Boundary terms in a cluster bound for the t–J model on the Kekulé honeycomb lattice at n = 3/4

Spin-½ electrons move on an infinite two-dimensional lattice with sites A, B, C, D, E and F in each cell, and the operators c are projected so that no site is doubly occupied. Each cell's bonds, with the far end's cell offset in brackets, are of two types:
  α (in hexagons): A–B, A–F, B–C, C–D, D–E, E–F, with t = 1, J = 0.4
  β (between hexagons): A–D(1,0), B–E(0,1), F–C(1,−1), with t = 0.7, J = 0.2
Each site has three bonds.

  H = Σ_bonds [−t T_ij + J(S_i·S_j − (1/4) n_i n_j)],

with T_ij = Σ_σ (c†_iσ c_jσ + h.c.), n_i = n_i↑ + n_i↓ and S_i the spin at i. There are n = 3/4 electrons per site, or 9/2 per cell, and e is the ground-state energy per site.

Take the cluster A00 B00 C00 F00 D01 E01 F01 D10, with sites numbered 1 to 8 in that order. Sites are named by position, so B10 is site B of cell (1,0). Which equalities between the means of equivalent operators raise its lower bound on e most, once the weights of H's own terms are optimized?

Bounds are rounded outwards (lower ones down, upper ones up). Gaps and percentages come from the printed numbers.

Averaging a ground state over the lattice's symmetries keeps its energy and gives equivalent terms equal means. All sites are equivalent. So if a cluster operator h has the same total coefficient, for each type of term, as one cell of H − μ Σ n_i, then 6e − 4.5μ = ⟨h⟩, which is at least the lowest level λ of h over all sectors of particle number and Sᶻ. Each bound has its own best μ, and a cluster's means refer to a mixture of the lowest states of h with the right density. The cluster has the bonds α 12 14 23 56 67, β 18 26. Equal weights give
  h = −1.2(T_12 + T_14 + T_23 + T_56 + T_67) − 1.05(T_18 + T_26) + 0.48(S_1·S_2 + S_1·S_4 + S_2·S_3 + S_5·S_6 + S_6·S_7) − 0.12(n_1 n_2 + n_1 n_4 + n_2 n_3 + n_5 n_6 + n_6 n_7) + 0.3(S_1·S_8 + S_2·S_6) − 0.075(n_1 n_8 + n_2 n_6) − μ[0.75(n_1 + n_2 + n_3 + n_4 + n_5 + n_6 + n_7 + n_8)],
and e ≥ −0.8257 at μ ≈ 0.76. The largest sector has 560 states. Some of the means that should agree are (uncertified)
  T_12 0.492, T_14 0.573, T_23 0.257, T_56 0.619, T_67 0.619;
  S_1·S_2 −0.062, S_1·S_4 −0.169, S_2·S_3 −0.506, S_5·S_6 −0.171, S_6·S_7 −0.171;
  n_1 n_2 0.392, n_1 n_4 0.385, n_2 n_3 0.696, n_5 n_6 0.348, n_6 n_7 0.348;
  T_18 0.548, T_26 0.401;
  S_1·S_8 −0.121, S_2·S_6 −0.035;
  n_1 0.586, n_2 0.769, n_3 0.923, n_4 0.797, n_5 0.767, n_6 0.578, n_7 0.767, n_8 0.813.
The optimized weights, at μ = 1.18, round to
  h = −2.51 T_12 − 1.01 T_14 − 1.04 T_23 − 1.44(T_56 + T_67)/2 − 0.65 T_18 − 1.45 T_26 + 1.03 S_1·S_2 + 0.46 S_1·S_4 + 0.2 S_2·S_3 + 0.71(S_5·S_6 + S_6·S_7)/2 + 0.31 S_1·S_8 + 0.29 S_2·S_6 − 0.31 n_1 n_2 + 0.16 n_1 n_4 + 0.67 n_2 n_3 − 1.12(n_5 n_6 + n_6 n_7)/2 − 0.03 n_1 n_8 − 0.12 n_2 n_6 − 2.11 n_1 − 3.06 n_2 − 0.99 n_3 − 0.56 n_4 + 0.18(n_5 + n_7)/2 − 0.42 n_6 − 0.12 n_8.
With 0, 1, 2, … electrons the lowest levels are about 0.00, −5.64, −8.00, −8.99, −9.47, −9.803, −9.827, −9.799, −9.12. The proved minimum gives e ≥ [−9.8274 + 1.18 × 4.5]/6 = −0.7529.

Upper bounds come from trial states. Uncorrelated sites, filled at random, have energy −9/128. A Fermi sea with one fixed spin direction on each site in a tripled cell (a net spin of 0.26 per site, densities that differ by up to 0.40 on equivalent sites) gives e ≤ −0.4976. Separate strips holding 8/9 of the bonds, in matrix-product states of bond dimension 120, give e ≤ −0.6330. A gap is the distance from a lower bound to −0.6330, relative to the energy −9/128 + 0.6330 ≈ 0.5627 gained over the uncorrelated sites.

If operators O₁ and O₂ are equivalent in the lattice, a multiple of O₁ − O₂ may be added to h, and the best one forces ⟨O₁⟩ = ⟨O₂⟩. We write S_ij = ½ c†_i σ c_j + h.c. (σ being the Pauli matrices). For the five types of operator whose means disagree most, among simple ones on up to three orbitals, imposing just the most violated relation gives
  n_1 T_48 − n_1 T_28, with mean 0.344: e ≥ −0.7500;
  T_48 − T_28, with mean 0.343: e ≥ −0.7502;
  n_2 T_48 − n_4 T_28, with mean 0.323: e ≥ −0.7501;
  n_7 T_48 − n_8 T_25, with mean 0.279: e ≥ −0.7488;
  n_6 T_57 − n_1 T_24, with mean 0.265: e ≥ −0.7476.
Each step below makes such trials and keeps the best, reoptimizing all coefficients. An arrow is a translation, and ~ another symmetry.
step | O₁ | O₂ | their sites | ⟨O₁⟩, ⟨O₂⟩ before | both after | lower bound | its rise as a share of the starting gap
1 | n_6 T_57 | n_1 T_24 | E01 D01 F01 ~ A00 B00 F00 | 0.415, 0.150 | 0.173 | −0.7476 | 4.4%
2 | n_1 T_48 | n_1 T_28 | A00 F00 D10 ~ A00 B00 D10 | 0.137, −0.019 | 0.023 | −0.7463 | 1.1%
3 | n_5 T_36 | n_6 T_78 | D01 C00 E01 ~ E01 F01 D10 | 0.131, −0.079 | 0.130 | −0.7463 | 0%
4 | n_2 T_47 | n_7 T_58 | B00 F00 F01 ~ F01 D01 D10 | −0.134, −0.306 | −0.205 | −0.7460 | 0.3%
5 | T_78 | T_16 | F01 D10 ~ A00 E01 | 0.164, 0.031 | 0.073 | −0.7448 | 1.0%
6 | T_46 | T_38 | F00 E01 ~ C00 D10 | −0.054, −0.189 | −0.039 | −0.7442 | 0.5%
7 | n_4 T_17 | n_5 T_68 | F00 A00 F01 ~ D01 E01 D10 | −0.027, −0.167 | −0.077 | −0.7436 | 0.5%
8 | n_2 n_4 n_7 | n_5 n_7 n_8 | B00 F00 F01 ~ D01 F01 D10 | 0.380, 0.308 | 0.374 | −0.7421 | 1.3%
9 | S_8·S_67 | S_1·S_67 | D10 E01 F01 ~ A00 E01 F01 | 0.058, 0.007 | 0.011 | −0.7418 | 0.3%

At step 8 the largest mismatch, 0.079 between T_68 and T_35, would have gained 0.0002, against 0.0015 for the one kept.

Optimizing the weights of H's terms imposes 22 relations and gives −0.7529. Whole families add to that:
family | more relations | lower bound | share of that gap closed
+ T_ij | 13 | −0.7446 | 6.9%
+ S_i·S_j | 13 | −0.7469 | 5.0%
+ n_k n_i n_j | 29 | −0.7471 | 4.8%
+ n_i n_j | 13 | −0.7474 | 4.6%
+ the families on up to two orbitals together | 39 | −0.7399 | 11%
The single families' largest mismatches at the optimized weights are T_48 0.330 against T_28 −0.013; S_2·S_8 0.019 against S_4·S_8 −0.246; n_2 n_4 n_7 0.383 against n_5 n_7 n_8 0.309; n_2 n_4 0.534 against n_5 n_7 0.506.
The last row took 8 s from a warm start, and the nine chosen relations reach 85% of its gain over their starting point.

The gap 0.1069 of the best bound splits among the terms of H by the difference of their uncertified means:
term | coefficient per site | mean in the bound | in the best trial state | part of the gap
T_ij on α bonds | −1 | 0.4519 | 0.4203 | 0.032
S_i·S_j on α bonds | 0.4 | −0.2198 | −0.1761 | 0.017
n_i n_j on α bonds | −0.1 | 0.5161 | 0.5217 | −0.001
T_ij on β bonds | −0.35 | 0.3598 | 0.1994 | 0.056
S_i·S_j on β bonds | 0.1 | −0.0912 | −0.0661 | 0.003
n_i n_j on β bonds | −0.025 | 0.5339 | 0.5496 | −0.0004

Result: −0.7399 ≤ e ≤ −0.6330, a gap of 19%. The lower bound comes from adding the families on up to two orbitals together, by a separate certificate that is not shown. The best mean-field energy found, −0.4976, is too high by 0.1354 to 0.2423.